Foreseeing from small pieces where a 2-RDM bound needs help: three As–H σ bonds of arsine with its As–H2, As–H3 and As–H4 bonds stretched to 2.40 Å

Arsine (AsH₃, SMILES [AsH3]), with its As–H2, As–H3 and As–H4 bonds stretched from 1.50 to 2.40 Å. We keep 6 electrons in 6 localized RHF/def2-SVP orbitals, and freeze the other 30. Filled in the mean field: 1 = σ(As–H2), 2 = σ(As–H3), 3 = σ(As–H4). Empty: 4 = σ*(As–H2), 5 = σ*(As–H3), 6 = σ*(As–H4).

H = Σ h_pq E_pq + ½ Σ (pq|rs)(E_pq E_rs − δ_qr E_ps), where E_pq = a_p†a_q + b_p†b_q, and a and b annihilate up and down electrons. Our bounds are for this finite model, defined by these rounded integrals, with h_pq = h_qp, (pq|rs) = (qp|rs) = (rs|pq) and all others zero. Repulsion integrals under 4 were replaced by their mean field. All energies are in millihartree.
h11 = −1661, h22 = −1661, h33 = −1661, h44 = −1500, h55 = −1500, h66 = −1500, h12 = −16, h13 = −16, h14 = −102, h15 = −14, h16 = −14, h23 = −16, h24 = −14, h25 = −102, h26 = −14, h34 = −14, h35 = −14, h36 = −102, h45 = −14, h46 = −14, h56 = −14
(11|11) = 404, (11|22) = 219, (11|33) = 219, (11|44) = 389, (11|55) = 229, (11|66) = 229, (22|22) = 404, (22|33) = 219, (22|44) = 229, (22|55) = 389, (22|66) = 229, (33|33) = 404, (33|44) = 229, (33|55) = 229, (33|66) = 389, (44|44) = 402, (44|55) = 241, (44|66) = 241, (55|55) = 402, (55|66) = 241, (66|66) = 402
(12|12) = 5, (13|13) = 5, (14|14) = 136, (15|15) = 7, (16|16) = 7, (23|23) = 5, (24|24) = 7, (25|25) = 136, (26|26) = 7, (34|34) = 7, (35|35) = 7, (36|36) = 136, (45|45) = 9, (46|46) = 9, (56|56) = 9
(11|14) = −66, (11|24) = 7, (11|25) = 45, (11|34) = 7, (11|36) = 45, (11|45) = 4, (11|46) = 4, (22|14) = 45, (22|15) = 7, (22|25) = −66, (22|35) = 7, (22|36) = 45, (22|45) = 4, (22|56) = 4, (33|14) = 45, (33|16) = 7, (33|25) = 45, (33|26) = 7, (33|36) = −66, (33|46) = 4, (33|56) = 4, (44|14) = −60, (44|24) = 5, (44|25) = 52, (44|34) = 5, (44|36) = 52, (55|14) = 52, (55|15) = 5, (55|25) = −60, (55|35) = 5, (55|36) = 52, (66|14) = 52, (66|16) = 5, (66|25) = 52, (66|26) = 5, (66|36) = −60
(12|15) = 6, (12|24) = 6, (12|45) = 6, (13|16) = 6, (13|34) = 6, (13|46) = 6, (14|25) = 24, (14|36) = 24, (15|24) = 6, (15|45) = 7, (16|34) = 6, (16|46) = 7, (23|26) = 6, (23|35) = 6, (23|56) = 6, (24|45) = 7, (25|36) = 24, (26|35) = 6, (26|56) = 7, (34|46) = 7, (35|56) = 7

We want to raise a lower bound on the energy E of the lowest singlet. In a large molecule, trying every condition would be too slow. Can small pieces of it, as in the method of increments, tell us which to add? The variational 2-RDM (two-electron reduced density matrix) lower bound, or bootstrap, is a semidefinite program. Its unknowns are the one- and two-body moments (expectation values), and it minimizes ⟨H⟩ under conditions that the true state meets. The moments that it finds, the minimizer, need not be those of any state. They can be taken real, and averaged over spin rotations. We start with the sum rules ⟨N⟩ = 6, ⟨E_pq N⟩ = 6⟨E_pq⟩ and ⟨S²⟩ = 0, and with ⟨O†O⟩ ≥ 0 for every O that removes two electrons (the P condition), adds two (Q) or moves one (G). At each step we try several further conditions, and keep the cheapest that gains at least nine tenths as much as the best.

For orbital 1, say, α1 = a1†a1, β1 = b1†b1, α1′ = 1 − α1, n1 = E11, m1 = 2 − n1, S1 is its spin, and z1 and d1 project on zero and double occupation. A configuration lists the number of electrons in each orbital. The upper bound comes from a truncated configuration-interaction (CI) trial state, here CI with a fixed number of electrons in each group of orbitals (2 in {1,4}, 2 in {2,5}, 2 in {3,6}), at −6288.997. Its main configurations, with their weights rounded down, are 222000 74.0%, 022200 7.1%, 202020 7.1%, 220002 7.1%, 002220 0.71%, 020202 0.71%. We build several such states with the help of full CI, which is affordable here, and pick one with a small error. Full CI also guides the search, by showing how much is left to gain. Numbers are computed in floating point unless they are called proved. Proved bounds are rounded outwards. Unproved energies and gains can be off by 1 in their last digit, as we round them so that they add up. Working uses the printed numbers, an expectation value given without working uses the unrounded moments, and a 0 may be a small number rounded.

We group each empty orbital with the filled one with which it has the largest exchange integral (pq|pq), which gives {1,4}, {2,5} and {3,6}. A piece is a few of these groups, with the other orbitals frozen at their mean-field occupations. P, Q and G are exact for two electrons or two holes, so the error starts with pairs of groups. We compare them with the lowest singlet of each such piece that has two to four empty orbitals.
piece | filled orbitals | largest integral that excites both | gap
{1,2,4,5} | σ(As–H2) and σ(As–H3) | (14|25) = 24 | 1.806
{1,3,4,6} | σ(As–H2) and σ(As–H4) | (14|36) = 24 | 1.806
{2,3,5,6} | σ(As–H3) and σ(As–H4) | (25|36) = 24 | 1.806
If these errors simply added, the whole bound's would be 5.418.

Step 1. P, Q and G give −6295.436, which leaves a gap of 6.439. We show a few of the moments, rounded, in units of 10⁻⁴. We mostly pick ones that differ a lot from the trial state's, or that a test below depends on.
moment | meaning | trial state | minimizer
m1m2 | holes in σ(As–H2) times holes in σ(As–H3) | 418 | 802
m1m3 | holes in σ(As–H2) times holes in σ(As–H4) | 418 | 802
m2n6 | holes in σ(As–H3) times electrons in σ*(As–H4) | 418 | 802
n4n6 | electrons in σ*(As–H2) times electrons in σ*(As–H4) | 418 | 775
E13E64 | electrons from σ(As–H4) to σ(As–H2) and from σ*(As–H2) to σ*(As–H4) | −1016 | −1520
E23E65 | electrons from σ(As–H4) to σ(As–H3) and from σ*(As–H3) to σ*(As–H4) | −1016 | −1520
E41E52 | electrons from σ(As–H2) to σ*(As–H2) and from σ(As–H3) to σ*(As–H3) | −479 | −873
Against the trial state, the minimizer changes the terms of H that move no electrons by +11.62. Among the others, it saves most on moving two electrons from σ(As–H2) and σ(As–H3) to σ*(As–H2) and σ*(As–H3) (−2.33), then two electrons from σ(As–H2) and σ(As–H4) to σ*(As–H2) and σ*(As–H4) (−2.33), then two electrons from σ(As–H3) and σ(As–H4) to σ*(As–H3) and σ*(As–H4) (−2.33).
With K = n4 + n5 + n6 electrons excited, ⟨K(K − 1)⟩/⟨K⟩ would be 1 for double excitations alone. It is 1.36 in the trial state and 1.75 in the minimizer, whose excitations come in larger bunches.

To find the numbered tests, we scan thousands of simple inequalities at the minimizer, and pick a few that it breaks, favouring short ones with a large estimated gain.

Erdahl's T1 condition is ⟨O†O + OO†⟩ ≥ 0 for any sum O of products of three annihilators. The three-body terms cancel.
(1) This tests the amplitude for moving two electrons from σ(As–H4) and σ*(As–H3) to σ(As–H3) and σ*(As–H4) with the T1 operators u = a2a5b6, v = a2b5a6 and w = a3a5b5, writing (u,v) for ⟨u†v + vu†⟩.
(u,u) = ⟨α2α5β6 + α2′α5′β6′⟩ = ⟨½ m2 − ¼ m2n5 − ¼ m2n6 + ¼ n5n6 + ⅓ S2·S5 − ⅓ S2·S6 − ⅓ S5·S6⟩ = ½(2025) − ¼(3967) − ¼(802) + ¼(775) + ⅓(12) − ⅓(−10) − ⅓(−6) ≈ 23.3
(v,v) = ⟨α2β5α6 + α2′β5′α6′⟩ = ⟨½ m2 − ¼ m2n5 − ¼ m2n6 + ¼ n5n6 − ⅓ S2·S5 + ⅓ S2·S6 − ⅓ S5·S6⟩ = ½(2025) − ¼(3967) − ¼(802) + ¼(775) − ⅓(12) + ⅓(−10) − ⅓(−6) ≈ 8.7
(w,w) = ⟨α3α5β5 + α3′α5′β5′⟩ = ⟨½ m3 + d5 − ½ m3n5⟩ = ½(2025) + 999 − ½(802) = 1610.5
(u,v) = ⟨−a5†b6†b5a6⟩ = ⟨⅔ S5·S6⟩ = ⅔(−6) = −4
(u,w) = ⟨a2†b6†b5a3⟩ = ⟨⅓ E23E65 + ⅙ E63E25⟩ = ⅓(−1520) + ⅙(523) = −419.5
(v,w) = ⟨−a2†a6†a5a3⟩ = ⟨−⅙ E23E65 + ⅙ E63E25⟩ = −⅙(−1520) + ⅙(523) = 340.5
For O = 2u − 2v + w, (O,O) = 4(23.3) + 4(8.7) + 1610.5 − 8(−4) + 4(−419.5) − 4(340.5) = −1269.5, which is impossible. The trial state gives 293.

T2 is like T1, but for products of a creator followed by two annihilators.
(2) This tests the amplitude for moving two electrons from σ(As–H4) and σ*(As–H2) to σ(As–H2) and σ*(As–H4) with the T2 operators u = E64a1, v = E31a1 and w = E46a1.
(u,u) = ⟨n4 − ½ m1n4 + ½ m1n6 − ½ n4n6 − 2 S4·S6⟩ = 2025 − ½(3967) + ½(802) − ½(775) − 2(−6) = 67
(v,v) = ⟨½ m3 + z1 − ½ m1m3⟩ = ½(2025) + 971 − ½(802) = 1582.5
(w,w) = ⟨n6 + ½ m1n4 − ½ m1n6 − ½ n4n6 − 2 S4·S6⟩ = 2025 + ½(3967) − ½(802) − ½(775) − 2(−6) = 3232
(u,v) = ⟨½ E13E64⟩ = ½(−1520) = −760
(u,w) = ⟨E64²⟩ = 166
(v,w) = ⟨½ E31E64⟩ = ½(−38) = −19
For O = 12u + 5v − w, (O,O) = 144(67) + 25(1582.5) + 3232 + 120(−760) − 24(166) − 10(−19) = −42551.5, which is impossible. The trial state gives 8393.

Braces limit O to some orbitals. Doublet or quartet limits O to that spin. We can ask that a few orbitals have a positive reduced density matrix, with only the electron numbers and spins that the other orbitals can complete. Its higher moments are new unknowns, shared with any other condition on those orbitals.
A condition's cost is its number of Lagrange multipliers: one for an equation or inequality, and r(r + 1)/2 for each spin block with r rows, which makes 2034 for P, Q and G. Its gain is the rise in the bound when we add it and solve again. Its gain in its piece is defined in the same way, for the piece made of its own orbitals, with the conditions kept so far that lie there.
condition | cost | gain in its piece | gain
T1 on {1,2,4,5} | 220 | 1.625 | 1.297
T1 on {1,3,4,6} | 220 | 1.625 | 1.297
T1 on {2,3,5,6} | 220 | 1.625 | 1.297
quartet T2 on {1,2,4,5} | 300 | 1.625 | 1.098
quartet T2 on {2,3,5,6} | 300 | 1.625 | 1.098
density matrix of {1,3,4,6} | 860 | 1.806 | 1.483
We keep the density matrix of {1,3,4,6}, and the gap falls to 4.956.

Step 2.
moment | meaning | trial state | minimizer
m1n5 | holes in σ(As–H2) times electrons in σ*(As–H3) | 418 | 723
m2n5 | holes in σ(As–H3) times electrons in σ*(As–H3) | 3641 | 3946
m3n5 | holes in σ(As–H4) times electrons in σ*(As–H3) | 418 | 723
E52² | a pair from σ(As–H3) to σ*(As–H3) | −5597 | −5761
E23E65 | electrons from σ(As–H4) to σ(As–H3) and from σ*(As–H3) to σ*(As–H4) | −1016 | −1474

The negative eigenvalues of the whole T1 matrix, over spin orbitals, add up to −3809 in those units, with most weight on products of the orbitals 125 (11%), 235 (11%), 145 (9%) and 356 (9%). Those of T2 add up to −17613, led by 5†25 (4%), 2†25 (4%), 5†15 (3%) and 5†35 (3%).

(3) This tests the amplitude for moving two electrons from σ(As–H4) and σ*(As–H3) to σ(As–H3) and σ*(As–H4) with the T2 operators u = E65a2, v = E32a2 and w = E56a2.
(u,u) = ⟨n5 − ½ m2n5 + ½ m2n6 − ½ n5n6 − 2 S5·S6⟩ = 62
(v,v) = ⟨½ m3 + z2 − ½ m2m3⟩ = 1619
(w,w) = ⟨n6 + ½ m2n5 − ½ m2n6 − ½ n5n6 − 2 S5·S6⟩ = 3294
(u,v) = ⟨½ E23E65⟩ = −737
(u,w) = ⟨E65²⟩ = 247
(v,w) = ⟨½ E32E65⟩ = −27
For O = 9u + 4v − w, (O,O) = 81(62) + 16(1619) + 3294 + 72(−737) − 18(247) − 8(−27) = −23074, which is impossible. The trial state gives 7047.

(4) This tests the amplitude for moving two electrons from σ(As–H4) and σ*(As–H3) to σ(As–H3) and σ*(As–H4) with the T1 operators u = a2a5b6 and v = a3a5b5.
(u,u) = ⟨α2α5β6 + α2′α5′β6′⟩ = ⟨½ m2 − ¼ m2n5 − ¼ m2n6 + ¼ n5n6 + ⅓ S2·S5 − ⅓ S2·S6 − ⅓ S5·S6⟩ = ½(2010) − ¼(3946) − ¼(722) + ¼(707) + ⅓(10) − ⅓(−8) − ⅓(−13) ≈ 25.1
(v,v) = ⟨α3α5β5 + α3′α5′β5′⟩ = ⟨½ m3 + d5 − ½ m3n5⟩ = ½(2007) + 988 − ½(723) = 1630
(u,v) = ⟨a2†b6†b5a3⟩ = ⟨⅓ E23E65 + ⅙ E63E25⟩ = ⅓(−1474) + ⅙(495) ≈ −409
For O = 5u + v, (O,O) = 25(25.1) + 1630 + 10(−409) = −1832.5, which is impossible. The trial state gives 416.

condition | cost | gain in its piece | gain
T1 on {1,2,4,5} | 220 | 1.625 | 1.411
T1 on {2,3,5,6} | 220 | 1.625 | 1.411
quartet T2 on {1,2,4,5} | 300 | 1.625 | 0.931
quartet T2 on {1,3,4,6} | 300 | 0.000 | 0.000
density matrix of {1,2,4,5} | 860 | 1.806 | 1.618
density matrix of {2,3,5,6} | 860 | 1.806 | 1.618
We keep the density matrix of {1,2,4,5}, and the gap falls to 3.338.

Step 3.
moment | meaning | trial state | minimizer
m2m3 | holes in σ(As–H3) times holes in σ(As–H4) | 418 | 638
m2n6 | holes in σ(As–H3) times electrons in σ*(As–H4) | 418 | 641
m3n5 | holes in σ(As–H4) times electrons in σ*(As–H3) | 418 | 641
E23E65 | electrons from σ(As–H4) to σ(As–H3) and from σ*(As–H3) to σ*(As–H4) | −1016 | −1450
E62E53 | electrons from σ(As–H3) to σ*(As–H4) and from σ(As–H4) to σ*(As–H3) | −1224 | −1615

(5) This tests the amplitude for moving two electrons from σ(As–H4) and σ*(As–H3) to σ(As–H3) and σ*(As–H4) with the T2 operators u = E23a6, v = E56a6 and w = E32a6.
(u,u) = ⟨m3 − ½ m2m3 + ½ m2n6 − ½ m3n6 − 2 S2·S3⟩ = 137
(v,v) = ⟨½ n5 + d6 − ½ n5n6⟩ = 1603
(w,w) = ⟨m2 − ½ m2m3 − ½ m2n6 + ½ m3n6 − 2 S2·S3⟩ = 3318
(u,v) = ⟨½ E23E65⟩ = −725
(u,w) = ⟨E32²⟩ = 365
(v,w) = ⟨½ E32E65⟩ = −56
For O = 12u + 5v − w, (O,O) = 144(137) + 25(1603) + 3318 + 120(−725) − 24(365) − 10(−56) = −32079, which is impossible. The trial state gives 8393.

T2′ extends T2 by letting each of its two squares add its own single annihilators, on any of the same orbitals, to O.
condition | cost | gain in its piece | gain
T1 on {2,3,5,6} | 220 | 1.625 | 1.484
quartet T2 on {1,2,4,5} | 300 | 0.000 | 0.000
quartet T2 on {1,3,4,6} | 300 | 0.000 | 0.000
density matrix of {2,3,5,6} | 860 | 1.806 | 1.925
T2′ on {1,2,4,5} | 2928 | 0.000 | 0.000
T2′ on {1,3,4,6} | 2928 | 0.000 | 0.000
T2′ on {2,3,5,6} | 2928 | 1.779 | 1.539
The last addition has cut the gain of quartet T2 on {1,2,4,5} from 0.931 to 0.000. We keep the density matrix of {2,3,5,6}, and the gap falls to 1.413.

At three of the three steps, a condition with the largest gain in its piece also gained most in the whole. These three additions cost 2580. Leaving out each addition in turn would lose 1.925, 1.925 and 1.925. For comparison, P, Q and G would leave 2.152 with all of T1 at a cost of 2695, or 0.785 with all of T2′ at a cost of 30201.

For the conditions that we kept, the Lagrange multipliers write H as a constant plus terms with nonnegative expectation values (a sum-of-squares certificate, too long to print). Rounding them and the trial state, checking in exact arithmetic and rounding the result outwards proves −6290.410 ≤ E ≤ −6288.996.
Evaluating the certificate in the trial state shows where the remaining gap is, rounded so as to add up: 0.041 in P, 0.005 in Q, 0.692 in G, 0.225 in the density matrix of {1,3,4,6}, 0.225 in the density matrix of {1,2,4,5} and 0.225 in the density matrix of {2,3,5,6}. Full CI gives −6289.559, so 0.562 of the gap is the trial state's own error.